The 4dπ level of AlN¹⁹⁺ at R = 3 bohr

An electron in ℝ³ has H = −½Δ − 13/r_A − 7/r_B in atomic units, with A and B fixed 3 apart. In ξ = (r_A+r_B)/3 and η = (r_B−r_A)/3, 4dπ has axial angular momentum m = 1, one node in ξ and one node in η. We enclose the 4dπ eigenvalue E.

Bounds are rounded outwards (lower ones down, upper ones up). Gaps and percentages come from the printed numbers, unless stated otherwise.

At R = 0 the level is the 4d state of charge 20, at −25/2. 3pπ and 4dπ never cross, so at large R they end at −169/18 (n = 3 on A) and −169/32 (n = 4 on A), 4dπ with parabolic numbers n₁ = 1, n₂ = 1. The multipole series −169/32 − 7/R + 840/(169R³) estimates −7.430, without proof.

With E = −(2/9)p², 2r_Ar_B(H−E) splits into
X = −∂(ξ²−1)∂ + 1/(ξ²−1) + p²(ξ²−1) − 60ξ on ξ > 1 and Y = −∂(1−η²)∂ + 1/(1−η²) + p²(1−η²) − 18η on |η| < 1.
Let α be X's second eigenvalue, and β Y's second. Both grow with p, and they cancel at the p of 4dπ. So any p and λ with α ≥ λ ≥ −β prove E ≥ −(2/9)p², and the reverse inequalities prove the reverse.

For a lower bound take p = 5.85 and λ = −26.5, and put ν = 60/2p = 200/39 and x = 11.7(ξ−1). Expand in Laguerre functions, f = √x e^(−x/2) Σ cₖLₖ⁽¹⁾(x), whose squared norms go as the binomials C(k+1,1). X is the diagonal 23.4(k+1) − ν(ν−1) − 60, plus D†D with D = x d/dx + x/2 − 161/39, minus 5.85/(x+23.4). D†D is a sum of squares that link neighbouring k. The last term is −1/4 plus more squares, since f²x/(x+23.4) is the minimum of (f−d)² + xd²/23.4 over a second series d with coefficients dₖ. Dropping the squares that reach k ≥ 3 can only lower X + 26.5. It leaves a diagonal tail ≥ 38.6 and this form, exact in the proof and rounded here:
−31.52c₀² − 16.24c₁² + 45.84c₂² + (3.628c₀ + 2c₁)² + 2(2.628c₁ + 3c₂)² + 0.25(c₀ − d₀)² + 0.5(c₁ − d₁)² + 0.75(c₂ − d₂)² + 0.02137(d₀ − d₁)² + 0.06410(d₁ − d₂)².
Gaussian elimination, here and below on the exact form, gives the pivots 0.271 (d₀), −18.3 (c₀), 0.584 (d₁), 4.50 (c₁), 0.806 (d₂), 9.00 (c₂). Each negative one counts an eigenvalue under λ, and with one negative pivot, α ≥ −26.5.

On series Σ (2l+1)uₗPₗ⁽¹⁾(η) of associated Legendre functions, Y − 26.5 has the form Σ C(l+1,2)[(2l+1)(l²+l−44.5)uₗ² + 18(l+2)(uₗ−uₗ₊₁)² + 34.2225(l+2)(l+3)(uₗ−uₗ₊₂)²/(2l+3)]. Dropping the squares that reach l ≥ 10 leaves a tail ≥ 65.5 and this symmetric 9×9 band matrix:
l | diagonal | to l+1 | to l+2 | pivot
1 | 8.634 | −54 | −82.13 | 8.63
2 | −14.16 | −216 | −293.3 | −352
3 | 157.6 | −540 | −684.5 | 889
4 | 1015 | −1080 | −1307 | 1254
5 | 3473 | −1890 | −2211 | 2105
6 | 8988 | −3024 | −3450 | 3463
7 | 19674 | −4536 | −5073 | 6485
8 | 31296 | −6480 | – | 10380
9 | 50455 | – | – | 25362
With one negative pivot, β ≥ 26.5 and E ≥ −(2/9)(5.85)² ≥ −7.61.

For an upper bound keep every square, but set the coefficients with k ≥ 3 or l ≥ 10 to zero, which can only raise α and β. At p = 5.8, λ = −26.5 and ν = 150/29, X + 26.5 gives
−32.13c₀² − 17.86c₁² + 42.81c₂² + (3.672c₀ + 2c₁)² + 2(2.672c₁ + 3c₂)² + 3(1.672c₂)² + 0.25(c₀ − d₀)² + 0.5(c₁ − d₁)² + 0.75(c₂ − d₂)² + 0.02155(d₀ − d₁)² + 0.06466(d₁ − d₂)² + 0.1293d₂²,
with pivots 0.272 (d₀), −18.6 (c₀), 0.585 (d₁), 3.38 (c₁), 0.936 (d₂), −6.46 (c₂), so α < −26.5. Y − 26.5 gives Σ C(l+1,2)[(2l+1)(l²+l−44.5)uₗ² + 18(l+2)(uₗ−uₗ₊₁)² + 33.64(l+2)(l+3)(uₗ−uₗ₊₂)²/(2l+3)]:
l | diagonal | to l+1 | to l+2 | pivot
1 | 7.236 | −54 | −80.74 | 7.24
2 | −19.16 | −216 | −288.3 | −422
3 | 144.5 | −540 | −672.8 | 831
4 | 987.8 | −1080 | −1284 | 1184
5 | 3424 | −1890 | −2174 | 1922
6 | 8907 | −3024 | −3391 | 2691
7 | 19550 | −4536 | −4987 | 1554
8 | 38248 | −6480 | – | −69557
9 | 68794 | – | – | 84799
With 2 negative pivots, β < 26.5 and E < −7.47.

Keeping N Laguerre and L Legendre terms, and tuning p, gives these bounds on E. The spreads are the distances between the two bounds on α, and on β, at the true p.
N | L | α spread | β spread | lower | upper | gap/(−E) | time
0 | 0 | – | – | −21.5 | none | – | 5 ms
3 | 3 | 0.2 | 33 | −14.6 | −6.4 | 109% | 8 ms
3 | 5 | 0.2 | 9 | −8.52 | −7.16 | 18% | 8 ms
3 | 7 | 0.2 | 2 | −7.89 | −7.48 | 5.4% | 7 ms
3 | 9 | 0.2 | 0.08 | −7.557 | −7.518 | 0.52% | 7 ms
4 | 11 | 0.0004 | 0.0009 | −7.52544 | −7.52525 | 0.0025% | 8 ms
5 | 13 | 1×10⁻⁷ | 5×10⁻⁶ | −7.52527721 | −7.52527655 | 8.8×10⁻⁶% | 7 ms
The first row, with no squares, solves 8p + 30/p − 900/p² = 72.25. With long cuts but one whole group of squares omitted, the bound is −13.9 without p²(1−η²) (85% too low), −12.1 without 18(1−η) (61% too low), −8.56 without D†D (14% too low) and −7.5305 without the differences of the dₖ (0.069% too low). The estimate −7.430 was 1.3% too high.

Uncertified, the eigenfunctions of X and Y for 4dπ have ⟨ξ⟩ = 1.395, ⟨ξ²⟩ = 2.038, ⟨η⟩ = 0.583 and ⟨η²⟩ = 0.416. So ⟨1/r_A⟩ = (2/3)(1.395 + 0.583)/(2.038 − 0.416) = 0.813, ⟨1/r_B⟩ = (2/3)(1.395 − 0.583)/(2.038 − 0.416) = 0.334. Their unrounded values give ⟨−½Δ⟩ = 5.37 and, by the virial theorem, dE/dR = 0.72.

Changing the number of ξ nodes from 1, cuts that reach a gap of 0.01% before rounding give:
level | ξ, η nodes | p | N | L | E
3dπ | 0, 1 | 7.3 | 3 | 12 | [−11.993, −11.991]
4dπ | 1, 1 | 5.8 | 4 | 11 | [−7.5255, −7.5252]
5dπ | 2, 1 | 4.9 | 5 | 10 | [−5.2427, −5.2424]
6dπ | 3, 1 | 4.2 | 7 | 9 | [−3.8790, −3.8787]
7dπ | 4, 1 | 3.7 | 8 | 9 | [−2.9893, −2.9892]
Written as −400/(2(n−δ)²), their midpoints have the quantum defects δ ≈ −1.084, −1.155, −1.177, −1.181 and −1.180.